Which solvable potential comes closest to the attractive Hellmann potential in two dimensions?

In the continuum in two dimensions, H = −½∇² + V(r) in atomic units, with V(r) = −(1 + 0.5e^(−r))/r. With n radial nodes, bound the levels (n = 0, m = 0), (n = 1, m = 0), (n = 0, |m| = 2) and (n = 1, |m| = 1) by pointwise comparison with solvable potentials. Errors, in brackets, are relative to the binding energy.

Bounds are rounded outwards (lower ones down, upper ones up). Errors and the gap come from the printed numbers.

Let U be V plus the centrifugal term. If U − W ≥ c everywhere, min–max puts each level above c plus W's level, and U − W ≤ c puts it below. Each c is proved in interval arithmetic, for rounded parameters. Only some of the forms tried are listed. On each side the last is the best, leaving aside any that barely improves on a simpler one. Errors are measured from the middle of the node count's interval.

For n = 0, m = 0, U = −(1 + 0.5e^(−r))/r − 0.125/r², and a validated node count gives −4.07172 < E < −4.07171.
- The Coulomb form, W = ½[s(s − 1)/r² − b/r], has the level ½[−b²/(2n + 2s)²]. With s = 0.5 and b = 3: W = −0.125/r² − 1.5/r and U − W ≥ 0, tightest at r = ∞. Adding ½[−(3/1)²] ≈ −4.500 gives E ≥ −4.50 (11%).
- The Eckart form, W = ½[s(s − 1)α²/sinh²(αr) − bα coth(αr)], has the level ½[−b²/(2n + 2s)² − α²(n + s)²] if b > 2α(n + s)². With α = 0.64, s = 0.5 and b = 3: W = −0.0512/sinh²(0.64r) − 0.96 coth(0.64r) and U − W ≥ 0.47631, tightest at r ≈ 0.31. Adding ½[−(3/1)² − 0.32²] ≈ −4.55120 gives E ≥ −4.0749 (0.078%).
- From below, the search found no gain from moving s away from 0.5 in the Coulomb form.
- Coulomb, with s = 0.5 and b = 2.99: W = −0.125/r² − 1.495/r and U − W ≤ 0.431, tightest at r ≈ 0.15. Adding ½[−(2.99/1)²] ≈ −4.4701 gives E ≤ −4.039 (0.80%).
- Eckart, with α = 0.29, s = 0.5 and b = 2.99: W = −0.0105125/sinh²(0.29r) − 0.43355 coth(0.29r) and U − W ≤ 0.4341, tightest at r ≈ 0.17 and ∞. Adding ½[−(2.99/1)² − 0.145²] ≈ −4.4806 gives E ≤ −4.046 (0.63%).
- From above, the search found no gain from moving s away from 0.5 in the Coulomb form.
The gap is 0.71%. This is how far the two best curves lie from U:
r | 0.036 | 0.11 | 0.28 | 0.57 | 0.99
probability inside r | 2% | 14% | 50% | 85% | 98%
Eckart, below | 0.0051 | 0.0026 | 0.0001 | 0.0039 | 0.0228
Eckart, above | 0.0839 | 0.0050 | 0.0076 | 0.0414 | 0.0839

For n = 1, m = 0, U = −(1 + 0.5e^(−r))/r − 0.125/r², and a validated node count gives −0.2987 < E < −0.2986.
- Coulomb, with s = 0.5 and b = 3: W = −0.125/r² − 1.5/r and U − W ≥ 0, tightest at r = ∞. Adding ½[−(3/3)²] ≈ −0.5000 gives E ≥ −0.500 (67%).
- Eckart, with α = 0.36, s = 0.5 and b = 3: W = −0.0162/sinh²(0.36r) − 0.54 coth(0.36r) and U − W ≥ 0.3328, tightest at r ≈ 2.5. Adding ½[−(3/3)² − 0.54²] ≈ −0.6458 gives E ≥ −0.313 (4.8%).
- Coulomb, with s = 0.5 and b = 2.46: W = −0.125/r² − 1.23/r and U − W ≤ 0.0819, tightest at r ≈ 1.8. Adding ½[−(2.46/3)²] ≈ −0.3362 gives E ≤ −0.254 (15%).

For n = 0, |m| = 2, U = −(1 + 0.5e^(−r))/r + 1.875/r², and a validated node count gives −0.081529 < E < −0.081528.
- Kratzer, with s = 2.36 and b = 1.85: W = 1.6048/r² − 0.925/r and U − W ≥ −0.005268, tightest at r ≈ 6.8. Adding ½[−(1.85/4.72)²] ≈ −0.0768121 gives E ≥ −0.08209 (0.69%).
- The oscillator form, W = ½[s(s − 1)/r² + b²r²], has the level ½[b(4n + 2s + 1)]. With s = 2.5 and b = 0.0363: W = 1.875/r² + 0.000658845r² and U − W ≤ −0.16445, tightest at r ≈ 9.1. Adding ½[0.0363·6] ≈ 0.10890 gives E ≤ −0.0555 (32%).
- Coulomb, with s = 2.5 and b = 2.01: W = 1.875/r² − 1.005/r and U − W ≤ 0.00066, tightest at r ≈ 6.6. Adding ½[−(2.01/5)²] ≈ −0.08080 gives E ≤ −0.0801 (1.8%).

For n = 1, |m| = 1, U = −(1 + 0.5e^(−r))/r + 0.375/r², and a validated node count gives −0.08915 < E < −0.08914.
- Kratzer, with s = 1.24 and b = 1.92: W = 0.1488/r² − 0.96/r and U − W ≥ −0.00184, tightest at r ≈ 1.2 and 11. Adding ½[−(1.92/4.48)²] ≈ −0.09184 gives E ≥ −0.0937 (5.1%).
- Eckart, with α = 0.065, s = 1.35 and b = 2.14: W = 0.00099815625/sinh²(0.065r) − 0.06955 coth(0.065r) and U − W ≥ 0.02301, tightest at r ≈ 8.5. Adding ½[−(2.14/4.7)² − 0.15275²] ≈ −0.11532 gives E ≥ −0.0924 (3.7%).
- Oscillator, with s = 1.5 and b = 0.0158: W = 0.375/r² + 0.00012482r² and U − W ≤ −0.09444, tightest at r ≈ 16. Adding ½[0.0158·8] ≈ 0.06320 gives E ≤ −0.0312 (65%).
- Coulomb, with s = 1.5 and b = 2.01: W = 0.375/r² − 1.005/r and U − W ≤ 0.00066, tightest at r ≈ 6.6. Adding ½[−(2.01/5)²] ≈ −0.08080 gives E ≤ −0.0801 (10%).

By these comparisons, the step from (n = 1, |m| = 1) up to (n = 0, |m| = 2) is between −0.002 and 0.013, which leaves their order open.